Two electrons on a ring with a lattice of two wells

Two electrons (ħ = m = 1) move in the continuum on a ring of circumference 10, with −5 ≤ x ≤ 5, in the potential v(x) = −cos(πx/2.5). They have the softened Coulomb repulsion w(r) = 1/√(r² + 0.25) along the chord r = (10/π)|sin(πΔx/10)|. E is the lowest singlet without flux. What does a flux Φ of half a quantum do?

Bounds, including those on w and one-electron levels, are rounded outwards (lower ones down, upper ones up). Tabulated gaps come from the printed numbers.

The lowest one-electron levels are:
Φ | orbital | free wavenumber | energy to first order in v | certified at least
0 | 1 | 0 | 0 + 0 | −0.434
0 | 2, 3 | ±(1/5)π | 0.197 + 0 ± 0.500 | −0.419, 0.493
½ | 1, 2 | ±(1/10)π | 0.049 + 0 ± 0 | −0.427, −0.427
Dropping w gives E ≥ −2 × 0.434 = −0.868, and w ≥ w(10/π) ≥ 0.310 raises that to −0.558.

A preliminary trial state gives E ≤ −0.52. Bazley's inequality w ≥ P[P(w + c)⁻¹P]⁻¹P − c holds for any projection P and shift c > 0. If P keeps the orbital products with energy under the cutoff −0.52 + c, all others stay at or above −0.52, and a finite matrix gives the bound. For the orbitals (1,1) alone, ⟨w⟩ ≈ 0.780 would become 1/0.6120 − 1 ≈ 0.634 at c = 1. The cutoff 0.48 keeps seven singlets and gives −0.527. The final trial state's main configurations in the first eight orbitals have these uncertified weights.
orbitals | energy | in that matrix's lowest state | in the final trial state
(1,1) | −2 × 0.434 = −0.868 | 0.5238 | 0.5231
(2,2) | −2 × 0.419 = −0.838 | 0.4762 | 0.4766
all others | – | under 0.0005 | 0.0003

Rayleigh–Ritz gives upper bounds, and gaps are relative to w's effect, 0.342.
c | cutoff | states | lower | upper | gap | time
1 | 0.48 | 7 | −0.52614 | −0.52543 | 0.21% | 50 ms
3 | 2.48 | 21 | −0.5259787 | −0.5259768 | 0.00056% | 60 ms
10 | 9.48 | 81 | −0.5259782 | −0.5259776 | 0.00018% | 70 ms
At the fixed cutoff 2.48, c = 0.15 gives −0.5259828, c = 1.5 gives −0.5259796, c = 3 gives −0.5259787 and c = 3.3 gives only the omitted states' 2.48 − 3.3 = −0.82. Altogether −0.5259782 ≤ E ≤ −0.5259776. Even without w, the enclosures of the orbital energies would leave a gap of 4.3×10⁻⁷.

The same method encloses the other states.
state | bound without w | main orbitals and weight | lower | upper | minus E
lowest triplet at Φ = 0 | −0.853 | (1,2), over 99% | −0.5255954 | −0.5255884 | [0.0003822, 0.0003898]
lowest singlet at Φ = ½ | −0.854 | degenerate | −0.5256857 | −0.5256850 | [0.0002919, 0.0002932]
lowest triplet at Φ = ½ | −0.854 | degenerate | −0.5258347 | −0.5258269 | [0.0001429, 0.0001513]
The flux raises the ground state by between 0.0001429 and 0.0001513. The ground state is a singlet at Φ = 0 and a triplet at Φ = ½.

Other repulsions give:
w | ground state at Φ = 0 | at Φ = ½ | shift
0.1/√(r² + 0.25) | singlet [−0.82239, −0.82238] | triplet [−0.82020, −0.82019] | [0.00218, 0.00220]
0.25/√(r² + 0.25) | singlet [−0.77193, −0.77192] | triplet [−0.77108, −0.77107] | [0.00084, 0.00086]
0.5/√(r² + 0.25) | singlet [−0.68965, −0.68964] | triplet [−0.68927, −0.68926] | [0.00037, 0.00039]
1.5/√(r² + 0.25) | singlet [−0.36270, −0.36269] | triplet [−0.36263, −0.36262] | [0.00006, 0.00008]